Weighted clusters for the spin-1/2 XXZ model on the stacked J₁–J₂ honeycomb lattice, J = (1, 1, 1), Δ = 2

Spins 1/2 sit on the infinite stacked J₁–J₂ honeycomb lattice (identical layers directly above each other). Its 3D cell has two sites (A1, A2), and A2(−1,0,0) is A2 shifted by (−1,0,0) cells. Each cell's eleven bonds form three symmetry classes:
class 1, J₁ = 1: A1–A2, A1–A2(−1,0,0), A1–A2(0,−1,0) (in a layer, making sheets)
class 2, J₂ = 1: A1–A1(1,0,0), A1–A1(0,1,0), A1–A1(1,−1,0), A2–A2(1,0,0), A2–A2(0,1,0), A2–A2(1,−1,0) (in a layer, making sheets)
class 3, J₃ = 1: A1–A1(0,0,1), A2–A2(0,0,1) (between layers, making chains)
H = Σ J (SˣᵢSˣⱼ + SʸᵢSʸⱼ + Δ SᶻᵢSᶻⱼ) counts each bond once, with Δ = 2 and ħ = 1. Bound the ground-state energy per site, e.

Bounds are rounded outwards (lower ones down, upper ones up). Unless stated otherwise, gaps and percentages come from the printed numbers.

Let t₁, t₂, t₃ be the means of ⟨SˣSˣ + SʸSʸ⟩ over each class and z₁, z₂, z₃ those of ⟨SᶻSᶻ⟩ over each class. Then e = 1.5 t₁ + 3t₂ + t₃ + 3z₁ + 6z₂ + 2z₃. One bond splits by its total Sᶻ, with levels −1, 0, 0.5. Term by term, e ≥ −(11/2) × 1 = −5.5000.

Any state bounds e from above. These repeat a unit along the given cell vectors, perhaps with commuting or disjoint gates on top, so that interval arithmetic can evaluate them on the infinite lattice.
optimized unit | repeated by | e ≤
four unentangled spins | (1,0,0) (0,1,1) (0,1,−1) | −1.25 + 10⁻⁶
four spins with 22 commuting gates exp(−iθSᶻSᶻ), one a bond, in local axes | (1,0,0) (0,1,1) (0,1,−1) | −1.3539
one 16-site cluster | (2,−2,0) (1,1,0) (0,0,2) | −1.3071
one 16-site cluster joined by four 4-site gates | (2,−2,0) (1,1,0) (0,0,2) | −1.3331

For Anderson's cluster bound, spread one cell's total couplings, 3 for t₁, 6 for t₂, 2 for t₃, 6 for z₁, 12 for z₂ and 4 for z₃, over the matching terms in a cluster, to make an operator W. Averaged over its symmetry copies, ⟨W⟩ = 2e in the ground state, so e ≥ λ/2 for its lowest eigenvalue λ. The weights can be tuned, and other terms added with weights that cancel over equivalent places, since neither changes that average. These are six of 47 clusters tried with tuned weights, each the best trade-off of bound and simplicity in its size range, except V, picked as a weaker contrast:
I, a square with two of its 30 neighbours: A1, A1(1,0,0), A1(1,0,1), A1(0,0,1), A2, A1(0,1,0)
II, a square with three of its 28 neighbours: A1, A2, A2(0,0,1), A1(0,0,1), A1(0,0,−1), A1(1,0,0), A1(0,1,0)
III, a class-1 bond with eight of its 16 neighbours: A1, A2, A1(1,0,0), A1(0,1,0), A2(−1,0,0), A2(0,−1,0), A1(0,0,1), A1(0,0,−1), A2(0,0,1), A2(0,0,−1)
IV, A1 with its eleven neighbours: A1, A1(0,0,1), A1(0,0,−1), A2, A2(−1,0,0), A2(0,−1,0), A1(1,0,0), A1(−1,0,0), A1(0,1,0), A1(0,−1,0), A1(1,−1,0), A1(−1,1,0)
V, a square with eight of its 30 neighbours: A1, A1(1,0,0), A1(1,0,1), A1(0,0,1), A2, A2(0,0,1), A1(1,−1,0), A1(1,−1,1), A2(0,−1,0), A2(1,−1,0), A2(0,−1,1), A2(1,−1,1)
VI, A1 with its eleven neighbours and two further sites: A1, A1(0,0,1), A1(0,0,−1), A1(0,0,2), A1(0,0,−2), A2, A2(−1,0,0), A2(0,−1,0), A1(1,0,0), A1(−1,0,0), A1(0,1,0), A1(0,−1,0), A1(1,−1,0), A1(−1,1,0)

The table has certified lower bounds on e, with the number of free weights in brackets. The gap is from a row's best bound to the best trial state's energy, relative to that energy's magnitude, 1.3539.
cluster | sites | bonds by class | equal weights | tuned weights | added pair terms | added four-site terms | gap | seconds
I | 6 | 3+4+2 | −2.2540 | −1.8413 (6) | −1.8413 (8) | −1.8411 (30) | 36% | 0.4
II | 7 | 4+3+3 | −2.0762 | −1.7458 (10) | −1.7437 (18) | −1.7296 (75) | 28% | 0.5
III | 10 | 7+6+4 | −2.0136 | −1.6467 (6) | −1.6364 (8) | −1.5881 (41) | 17% | 3
IV | 12 | 9+15+2 | −1.7918 | −1.4818 (8) | none free | −1.4664 (57) | 8.3% | 8
V | 12 | 12+12+6 | −1.8284 | none free | none free | none free | 35% | 0.6
VI | 14 | 9+15+4 | −1.8281 | −1.4688 (10) | −1.4528 (12) | not run | 7.3% | 10
On VI, tuned weights close 76% of the gap from −1.8281 and added pair terms 3.4%. The 10 sites of III beat the 12 of V by 0.2403.

Number the sites of VI from 1 to 14. Each row's terms share its weight evenly.
for | terms | equal weight | mean in a ground state of that W | tuned weight
t₁ | 1–6, 1–7, 1–8 | 1 | −0.085 | 2.3
t₁ | 6–9, 6–11, 7–10, 7–14, 8–12, 8–13 | 2 | −0.106 | 0.7
t₂ | 1–9, 1–10, 1–11, 1–12, 1–13, 1–14 | 2.4 | −0.013 | 4.85
t₂ | 6–7, 6–8, 7–8 | 1.2 | −0.142 | 0.32
t₂ | 9–11, 10–14, 12–13 | 1.2 | −0.112 | 0.32
t₂ | 9–13, 10–12, 11–14 | 1.2 | −0.351 | 0.51
t₃ | 1–2, 1–3 | 1 | −0.140 | 1.61
t₃ | 2–4, 3–5 | 1 | −0.402 | 0.39
z₁ | 1–6, 1–7, 1–8 | 2 | −0.060 | 3.2
z₁ | 6–9, 6–11, 7–10, 7–14, 8–12, 8–13 | 4 | −0.061 | 2.8
z₂ | 1–9, 1–10, 1–11, 1–12, 1–13, 1–14 | 4.8 | −0.007 | 8.29
z₂ | 6–7, 6–8, 7–8 | 2.4 | −0.078 | 0.53
z₂ | 9–11, 10–14, 12–13 | 2.4 | −0.091 | 2.24
z₂ | 9–13, 10–12, 11–14 | 2.4 | −0.209 | 0.94
z₃ | 1–2, 1–3 | 2 | −0.139 | 4.02
z₃ | 2–4, 3–5 | 2 | −0.236 | −0.02
Equal weights let z₂ be −0.209 on 9–13 but −0.007 on the equivalent 1–9. Tuning gives these two terms the weights 0.31 and 1.4, and both means become −0.074 in a mixture of the tuned W's lowest states. For total Sᶻ = 0, 1, 2, 3, 4, W's lowest levels are −2.8054, −2.9374, −2.9381, −2.9279, −2.8995, and no other sector goes below the least of them. With these rounded weights, interval Cholesky factorization proves W ≥ −2.9382, so e ≥ −1.4691. The table's −1.4688 comes from a separate certificate, with the weights tuned to seven decimals.

That optimum still tells apart operators that the lattice makes equivalent. Added terms equalize the sets (a) and (b) in turn.
set | added terms | mean just before its turn | weight
(a) | Sᶻ₁Sᶻ₄, Sᶻ₁Sᶻ₅ | 0.168 | −1.225
(a) | Sᶻ₂Sᶻ₃ | 0.212 | 1.225
(b) | SˣSˣ + SʸSʸ on 1–4, 1–5 | 0.056 | −0.338
(b) | SˣSˣ + SʸSʸ on 2–3 | 0.071 | 0.338
The 16 earlier weights are now 2.326, 0.674, 4.878, 0.31, 0.313, 0.499, 1.629, 0.371, 3.147, 2.853, 8.316, 0.543, 2.203, 0.938, 4.978, −0.978. With this rounding, W ≥ −2.9055, so e ≥ −1.4528, a gain of 0.0163. With unrounded weights, the two steps bring 89% and 11% of the gain.

So −1.4528 ≤ e ≤ −1.3539, which is 0.1039 to 0.2028 below the unentangled state's −1.25.
uncertified mean | optimum of cluster VI | best trial state | difference × coefficient in e
t₁ | −0.0490 | −0.0274 | 0.0324
t₂ | −0.0652 | −0.0299 | 0.1059
t₃ | −0.1466 | −0.0569 | 0.0897
z₁ | −0.0675 | −0.0778 | −0.0309
z₂ | −0.0738 | −0.0780 | −0.0252
z₃ | −0.1958 | −0.2326 | −0.0736
The last column adds up to 0.0983, which differs from cluster VI's gap of 0.0989 owing to rounding.

Retuning cluster IV, without added terms, at other values of Δ gives these bounds, beside some of its uncertified means:
Δ | e ≥ | z₁ | z₂ | z₃
0.5 | −0.8850 | −0.02 | −0.04 | −0.07
1 | −1.0136 | −0.04 | −0.05 | −0.12
1.5 | −1.2276 | −0.06 | −0.07 | −0.18
2.5 | −1.7555 | −0.07 | −0.08 | −0.22
3 | −2.0404 | −0.08 | −0.08 | −0.23
4 | −2.6287 | −0.08 | −0.08 | −0.24
Used as a trial state at another Δ, the original ground state has energy e + (1.5 z₁ + 3z₂ + z₃)(Δ − 2), which can't be below that row's bound. Since e ≤ −1.3539, Δ = 4 gives 1.5 z₁ + 3z₂ + z₃ ≥ (−2.6287 + 1.3539)/2 ≥ −0.638 and Δ = 1 gives 1.5 z₁ + 3z₂ + z₃ ≤ (−1.0136 + 1.3539)/(−1) ≤ −0.340.